Closed-form bounds for a C₁₉H₁₃ non-Kekulé triradical with four hexagons in the Hubbard model

The molecule is C₁₉H₁₃, with the SMILES [CH2]c1cc2c3c(cc4cccc([CH2])c4c3c1)[CH]C=C2. Its 19 carbons, numbered in that order, have one π orbital each, and the 22 bonds are 1–2–…–13, 14–15–16, 17–18–19, 2–16, 4–19, 5–15, 6–17, 8–14 and 12–14. The Hamiltonian is H = −t Σ hᵢⱼ + U Σ nᵢ↑nᵢ↓, where hᵢⱼ = Σσ (c†ᵢσ cⱼσ + h.c.) hops along a bond. Here t = 1 and U = 1, so energies are in units of t.

We bracket E₀, the lowest energy of this finite lattice model with 19 π electrons, from the bond graph and its spectrum. Working figures are rounded, while bounds come from interval arithmetic.

Bounds are rounded outwards (lower ones down, upper ones up), and working figures to the nearest. Gaps and percentages come from the printed bounds.

The graph is bipartite, with the 11 atoms 1, 3, 5, 7, 9, 11, 13, 14, 16, 17 and 19 on one sublattice and eight on the other, so by Lieb's theorem the ground state has spin 3/2. Its adjacency matrix A has three zero eigenvalues, and the others are ±x, where y = x² solves y⁸ − 22y⁷ + 198y⁶ − 952y⁵ + 2675y⁴ − 4501y³ + 4434y² − 2343y + 510 = 0. So x = 2.5485, 2.1391, 1.8595, 1.5358, 1.4142, 1.1445, 1 and 0.8962. Dropping the repulsion gives E₀ ≥ −2Σx ≥ −25.076.

Langer and Mattis's bound splits H − 4.75 by spin, into two copies of Tσ + 0.25Σsᵢ(nᵢσ − ½), where Tσ is one spin's hopping and sᵢ = 2nᵢ,−σ − 1 = ±1 is conserved. With s the diagonal matrix of those signs, each is at least −½tr√(A² + 0.0625 − 0.25(As + sA)). Changing sign on one sublattice reverses only the last term, so by concavity it can be dropped:
E₀ ≥ 4.75 − tr√(A² + 0.0625) ≈ 4.75 − 2(2.5607 + 2.1537 + 1.8762 + 1.5560 + 1.4361 + 1.1715 + 1.0308 + 0.9304) − 3×0.25 = −21.4308, and the certified bound is E₀ ≥ −21.431.

Counting closed walks avoids the eigenvalues. From tr A² = 44, Jensen's inequality gives E₀ ≥ 4.75 − 19√(44/19 + 0.0625) ≥ −24.552. The graph has 22 bonds, 33 two-bond paths, 48 three-bond paths, eight three-armed stars and four 6-cycles, so tr A⁴ = 2×22 + 4×33 = 176 and tr A⁶ = 2×22 + 12×33 + 6×48 + 12×8 + 12×4 = 872. The Gauss rule with these moments of y = x² has nodes at the roots of 176y² − 1103y + 924, 0.996 and 5.271, with weights 13.134 and 5.866. It can only overestimate √(y + 0.0625), whose fourth derivative is negative, so E₀ ≥ −22.310, which recovers 72% of the 3.121 that Jensen lost.

For upper bounds, let the two spins fill the negative levels of −A with opposite staggered potentials ±Δ. At Δ = 0.1, with ω = √(x² + Δ²), each eigenvalue ±x contributes −x²/ω to the hopping energy and Δ/ω to the total staggered moment.

x | eigenvalues | ω | x²/ω | Δ/ω
2.5485 | 2 | 2.550 | 2.547 | 0.039
2.1391 | 2 | 2.141 | 2.137 | 0.047
1.8595 | 2 | 1.862 | 1.857 | 0.054
1.5358 | 2 | 1.539 | 1.533 | 0.065
1.4142 | 2 | 1.418 | 1.410 | 0.071
1.1445 | 2 | 1.149 | 1.140 | 0.087
1.0000 | 2 | 1.005 | 0.995 | 0.100
0.8962 | 2 | 0.902 | 0.890 | 0.111
0.0000 | 3 | 0.100 | 0.000 | 1.000

The hopping energy is −25.018, and the moment per atom is m = 0.2183. Each atom's double occupancy is (1 − mᵢ²)/4, and uneven moments only lower the total, so this spin-density wave's repulsion is at most 4.75(1 − m²) ≈ 4.524, and E₀ ≤ −20.494. A self-consistent unrestricted determinant reaches −20.627, with |n↑ − n↓| = 0.67 (1), 0.61 (13), 0.34 (3), 0.32 (7), 0.31 (16), 0.25 (11), 0.24 (9), 0.23 (17, 19), 0.19 (14), 0.10 (5), 0.08 (2, 12), 0.07 (10), 0.06 (15, 18) and 0.05 (4, 6, 8) on the atoms in brackets.

A product of singlets puts the six-electron ground state on the hexagons {2, 3, 4, 5, 15, 16} and {8, 9, 10, 11, 12, 14} (at most −6.6011 each) and the two-electron one on 6–17 and 18–19 (0.5 − √4.25 = −1.5616 each), and leaves one electron on each of atoms 1, 7 and 13. The other eight bonds average to zero, so E₀ ≤ −16.325.

With the unrestricted determinant, −21.431 ≤ E₀ ≤ −20.627, a gap of 3.9% of that state's binding energy from separate atoms. Redoing the closed-form constructions at other U gives:

U | E₀ ≥ | ≤ spin-density wave | ≤ product of singlets | gap to the best of these
0.5 | −23.166 | −22.770 | −18.081 | 1.7%
2 | −18.456 | −16.152 | −13.290 | 14%
4 | −14.104 | −10.020 | −8.994 | 41%
8 | −9.205 | −5.361 | −5.040 | 72%
16 | −5.201 | −2.732 | −2.613 | 90%